A ferromagnet with one antiferromagnetic bond on a graph of seven sites and eleven bonds

For spins ½, Dᵢⱼ = 1/4 − Sᵢ·Sⱼ projects a pair on its singlet. Up to which K is the polarized state, of energy 0, a ground state?
  (a) H = D₁₂ + 4D₁₃ + D₂₃ + D₂₄ + D₃₅ + 2D₃₆ + D₄₆ + D₄₇ + D₅₆ + D₆₇ − K·D₃₄
  (b) H = 3D₁₂ + D₁₃ + 3D₂₃ + 3D₂₄ + 3D₃₄ + 2D₃₅ + 2D₃₆ + 2D₄₇ + 2D₅₆ + D₆₇ − K·D₄₆
  (c) H = D₁₂ + 2D₁₃ + 4D₂₃ + 2D₂₄ + D₃₄ + 2D₃₅ + 2D₃₆ + D₄₆ + D₅₆ + D₆₇ − K·D₄₇
  (d) H = 3D₁₂ + D₁₃ + D₂₃ + D₃₄ + D₃₅ + D₃₆ + D₄₆ + D₄₇ + D₅₆ + D₆₇ − K·D₂₄

Bounds are rounded outwards (lower ones down, upper ones up).

(a) By the octopus inequality of Caputo, Liggett and Richthammer, a star of positive couplings obeys Σᵢ JᵢDₖᵢ ≥ Σ JᵢJⱼDᵢⱼ/ΣJ, summed over the pairs of its ends, just as a star of conductances equals a mesh. Remove sites 1, 2, 5, 7 and 6 in turn:
  D₁₂ + 4D₁₃ ≥ (4/5)D₂₃, making (9/5)D₂₃
  (9/5)D₂₃ + D₂₄ ≥ (9/14)D₃₄
  D₃₅ + D₅₆ ≥ (1/2)D₃₆, making (5/2)D₃₆
  D₄₇ + D₆₇ ≥ (1/2)D₄₆, making (3/2)D₄₆
  (5/2)D₃₆ + (3/2)D₄₆ ≥ (15/16)D₃₄, making (177/112)D₃₄
So H ≥ (177/112 − K)D₃₄, whatever the number of flipped spins.

One flipped spin with amplitudes cᵢ has 2⟨ψ|Dᵢⱼ|ψ⟩ = (cᵢ − cⱼ)². Take the network's voltages, in reverse order: c₃ = 112, c₄ = 0,
  c₆ = (5c₃ + 3c₄)/8 = 70
  c₇ = (c₄ + c₆)/2 = 35
  c₅ = (c₃ + c₆)/2 = 91
  c₂ = (9c₃ + 5c₄)/14 = 72
  c₁ = (c₂ + 4c₃)/5 = 104
Then 2⟨ψ|H|ψ⟩ = 32² + 4·8² + 40² + 72² + 21² + 2·42² + 70² + 35² + 21² + 35² − 112²K = 19824 − 12544K. The threshold is exactly K = 177/112 ≈ 1.5804.

Subtracting the mean of c leaves this unchanged, and makes the squared norm 42950 − 484²/7 = 66394/7. At K = 2, then, the ground-state energy is at least 177/112 − 2 = −47/112 ≥ −0.4197 and at most (19824 − 25088)/(2·(66394/7)) ≤ −0.2774. Numerically (uncertified) it is −0.294.

(b) Remove sites 1, 2, 5, 3 and 7 in turn:
  3D₁₂ + D₁₃ ≥ (3/4)D₂₃, making (15/4)D₂₃
  (15/4)D₂₃ + 3D₂₄ ≥ (5/3)D₃₄, making (14/3)D₃₄
  2D₃₅ + 2D₅₆ ≥ D₃₆, making 3D₃₆
  (14/3)D₃₄ + 3D₃₆ ≥ (42/23)D₄₆
  2D₄₇ + D₆₇ ≥ (2/3)D₄₆, making (172/69)D₄₆
So H ≥ (172/69 − K)D₄₆.

The voltages are c₄ = 69, c₆ = 0,
  c₇ = (2c₄ + c₆)/3 = 46
  c₃ = (14c₄ + 9c₆)/23 = 42
  c₅ = (c₃ + c₆)/2 = 21
  c₂ = (5c₃ + 4c₄)/9 = 54
  c₁ = (3c₂ + c₃)/4 = 51
Then 2⟨ψ|H|ψ⟩ = 3·3² + 9² + 3·12² + 3·15² + 3·27² + 2·21² + 2·42² + 2·23² + 2·21² + 46² − 69²K = 11868 − 4761K. The threshold is exactly K = 172/69 ≈ 2.4928.

The squared norm becomes 14599 − 283²/7 = 22104/7. At K = 3, then, the ground-state energy is at least 172/69 − 3 = −35/69 ≥ −0.5073 and at most (11868 − 14283)/(2·(22104/7)) ≤ −0.3823. Numerically it is −0.399.

(c) Remove sites 1, 2, 5, 3 and 6 in turn:
  D₁₂ + 2D₁₃ ≥ (2/3)D₂₃, making (14/3)D₂₃
  (14/3)D₂₃ + 2D₂₄ ≥ (7/5)D₃₄, making (12/5)D₃₄
  2D₃₅ + D₅₆ ≥ (2/3)D₃₆, making (8/3)D₃₆
  (12/5)D₃₄ + (8/3)D₃₆ ≥ (24/19)D₄₆, making (43/19)D₄₆
  (43/19)D₄₆ + D₆₇ ≥ (43/62)D₄₇
So H ≥ (43/62 − K)D₄₇.

The voltages are c₄ = 62, c₇ = 0,
  c₆ = (43c₄ + 19c₇)/62 = 43
  c₃ = (9c₄ + 10c₆)/19 = 52
  c₅ = (2c₃ + c₆)/3 = 49
  c₂ = (7c₃ + 3c₄)/10 = 55
  c₁ = (c₂ + 2c₃)/3 = 53
Then 2⟨ψ|H|ψ⟩ = 2² + 2·1² + 4·3² + 2·7² + 10² + 2·3² + 2·9² + 19² + 6² + 43² − 62²K = 2666 − 3844K. The threshold is exactly K = 43/62 ≈ 0.6935.

The squared norm becomes 16632 − 314²/7 = 17828/7. At K = 1, then, the ground-state energy is at least 43/62 − 1 = −19/62 ≥ −0.3065 and at most (2666 − 3844)/(2·(17828/7)) ≤ −0.2312. Numerically it is −0.240.

(d) Remove sites 1, 5, 7, 6 and 3 in turn:
  3D₁₂ + D₁₃ ≥ (3/4)D₂₃, making (7/4)D₂₃
  D₃₅ + D₅₆ ≥ (1/2)D₃₆, making (3/2)D₃₆
  D₄₇ + D₆₇ ≥ (1/2)D₄₆, making (3/2)D₄₆
  (3/2)D₃₆ + (3/2)D₄₆ ≥ (3/4)D₃₄, making (7/4)D₃₄
  (7/4)D₂₃ + (7/4)D₃₄ ≥ (7/8)D₂₄
So H ≥ (7/8 − K)D₂₄.

The voltages are c₂ = 8, c₄ = 0,
  c₃ = (c₂ + c₄)/2 = 4
  c₆ = (c₃ + c₄)/2 = 2
  c₇ = (c₄ + c₆)/2 = 1
  c₅ = (c₃ + c₆)/2 = 3
  c₁ = (3c₂ + c₃)/4 = 7
Then 2⟨ψ|H|ψ⟩ = 3·1² + 3² + 4² + 4² + 1² + 2² + 2² + 1² + 1² + 1² − 8²K = 56 − 64K. The threshold is exactly K = 7/8 = 0.875.

The squared norm becomes 143 − 25²/7 = 376/7. At K = 1, then, the ground-state energy is at least 7/8 − 1 = −1/8 = −0.125 and at most (56 − 64)/(2·(376/7)) = −7/94 ≤ −0.0744. Numerically it is −0.076.